Resonant atoms and molecules on the chain of linked squares at filling 1

Each site of the infinite chain of linked squares (rings ABAB, each joined to the next by a link between A sites) holds any number of atoms a and molecules b, with n = n_a + 2n_b. An A site (1/2 of all) has 2 ring bonds and 1 link bond, and a B site has 2 ring bonds.
H = −Σ_ring K_ij − ¼ Σ_link K_ij + Σ u_i, with K_ij = a_i†a_j + ½b_i†b_j + h.c. and u = (5/2)n(n − 1) + (5/2)n_b − (5/4)(b†a² + h.c.).
Bound e, the lowest energy per site at mean density ⟨n⟩ = 1.

Bounds and percentage ranges are rounded outwards (lower ends down, upper ends up), and the tail's coefficients down. Gaps and other percentages come from the printed numbers.

Anderson's bound writes H as a sum of overlapping cluster Hamiltonians h, each at least its lowest level. Single bonds need no chemical potential here. Each h conserves N = Σ n, so small N can be diagonalized (levels at or near the minimum are rounded down, to certified floors). For the tail of large N, h is bounded by a sum of one-site floors, since ±K_ij ≤ n_i + n_j, and b†a² + h.c. ≤ 4n_b + ¼n_a(n_a − 1) gives u ≥ −(55/16)n + (35/16)n².
A ring bond, from A to B, has h = −K₁₂ + (4/9)u₁ + ½u₂. On |0, b⟩, |0, a²⟩, |b, 0⟩, |a, a⟩, |a², 0⟩ it is [15/4, −(5/8)√2, −1/2, 0, 0; −(5/8)√2, 5/2, 0, −√2, 0; −1/2, 0, 10/3, 0, −(5/9)√2; 0, −√2, 0, 0, −√2; 0, 0, −(5/9)√2, −√2, 20/9]. For N = 0…4 the lowest levels are 0, −1, −1.1848, −0.292, 1.608. For whole n the floor is (35/36)n² − (91/36)n ≥ 3n − 47/6 on A and 1.09375n² − 2.71875n ≥ 3n − 7.3125 on B, so h ≥ 3N − 727/48, which is at least −0.1459 from N = 5 on.
A link bond has h = −¼K₁₂ + (1/9)(u₁ + u₂). On |b, 0⟩, |a, a⟩, |a², 0⟩ (symmetrized) it is [17/24, 0, −(5/36)√2; 0, 0, −1/2; −(5/36)√2, −1/2, 5/9]. For N = 0…4 the lowest levels are 0, −0.25, −0.3043, −0.106, 0.333. For whole n the floor is (35/144)n² − (91/144)n ≥ 0.6n − 181/120 on each end, so h ≥ 0.6N − 181/60, which is at least −0.0167 from N = 5 on.
So e ≥ −1.1848 + 1/4 × (−0.3043) ≥ −1.261.

For the star of bonds around an A site, let h be 0.9u − 0.93n at the centre, plus the mean of 0.75u − 0.58n − 1.66K over its 2 ring neighbours, plus 0.01u + 0.06n − 0.125K for its link neighbour. For N = 0…6 the lowest levels are 0, −1.832, −2.762, −3.1573, −3.153, −3.098, −2.995, and none is below −2.845 from there to N = 21. For whole n the floor is 1.96875n² − 5.80875n ≥ 0.6n − 4.9425 on the centre, 0.82031n² − 2.4091n ≥ 0.6n − 2.73696 on each of 2 tips and 0.021875n² − 0.099375n ≥ 0.6n − 5.59 on one tip, so h ≥ 0.6N − 16.007, which is at least −2.807 from N = 22 on.
For the star of bonds around a B site, let h be 0.25u − 0.37n at the centre, plus the mean of 0.09u − 0.08n − 0.34K over its 2 ring neighbours. For N = 0…6 the lowest levels are 0, −0.497, −0.683, −0.7788, −0.77, −0.668, −0.468, and none is below −0.172 from there to N = 9. For whole n the floor is 0.54687n² − 1.5694n ≥ 0.4n − 1.75132 on the centre and 0.098437n² − 0.36469n ≥ 0.4n − 1.4838 on each of 2 tips, so h ≥ 0.4N − 4.71892, which is at least −0.719 from N = 10 on.
The stars add up to H with u replaced by u − 0.95n, so e ≥ 0.95 + 1/2 × (−3.1573) + 1/2 × (−0.7788) ≥ −1.019.

Trial states bound e from above. The best Gutzwiller product of one-site states that was found has probabilities P(0), P(1), … ≈ 0.188, 0.623, 0.178, 0.011, <0.001, … with |⟨a⟩| = 0.88 and |⟨b⟩| = 0.07 on A, and 0.191, 0.639, 0.162, 0.008, <0.001, … with |⟨a⟩| = 0.86 and |⟨b⟩| = 0.06 on B. From its unrounded amplitudes, on-site energy 0.8754 and hopping −1.6057 give e ≤ −0.730. Products of clusters of 2 sites, holding 1/2 of the ring bonds, give −0.782. Matrix-product states of bond dimension 2, 4, 8 and 12 give −0.848, −0.896, −0.918 and −0.919.

In the table, a cluster's bonds first have equal weights within a class, each with its share of its ends. Then each u, n and bond gets its own weight. The chemical potential is optimized for every entry. Sectors up to the listed N (lower for a row's smaller clusters) are certified one by one, on symmetric states, which hold the lowest level by Perron–Frobenius. A double star is a bond and every bond that touches it. 'With all neighbours' adds every adjacent site, and all bonds among them. An asterisk means that the tail's floor is reached, so a higher N could do better. Gaps from the reweighted bounds to −0.919 are relative to T = 1.63, the size of the hopping energy in the matrix-product state.
clusters | sites | N ≤ | states in the largest sector | e ≥ (equal) | e ≥ (reweighted) | gap | seconds
bonds | 2, 2 | 18 | 385 | −1.261 | −1.260 | 21% | 1
pairs of adjacent bonds of one class + link bonds | 3, 3, 2 | 8 | 158 | −1.091 | −1.077 | 9.7% | 0.5
stars | 4, 3 | 21 | 63568 | −1.041 | −1.016* | 6.0% | 43
4-rings + link bonds | 4, 2 | 10 | 854 | −1.010 | −1.009 | 5.5% | 0.3
double stars | 5, 6 | 15 | 69896 | −1.032* | −0.976* | 3.5% | 46
bonds with all neighbours | 5, 6 | 15 | 69896 | −1.053* | −0.963* | 2.7% | 35
4-rings with all neighbours | 6 | 15 | 128352 | −1.801* | −0.994* | 4.6% | 59

For the bonds with all neighbours, leaving the weights of n, of u or of the bonds unoptimized gives −0.975, −0.992 or −0.982. With all weights free, also making equivalent sites agree on every P(n) up to n = 4 gives −0.946. Thus −0.946 ≤ e ≤ −0.919, and the Gutzwiller bound is too high by 11% to 14% of T.

With the hopping scaled by s, using reweighted 4-rings + link bonds:
s | e ≥ | Gutzwiller e ≤
1/4 | −0.067 | 0.000
1/2 | −0.275 | −0.067
3/4 | −0.605 | −0.354
5/4 | −1.452 | −1.149
3/2 | −1.918 | −1.593
2 | −2.887 | −2.527
As e is concave in s, the true hopping energy at s = 1 is at least (−2.887 + 0.919)/1 = −1.968 and at most (−0.919 + 0.275)/0.5 = −1.288.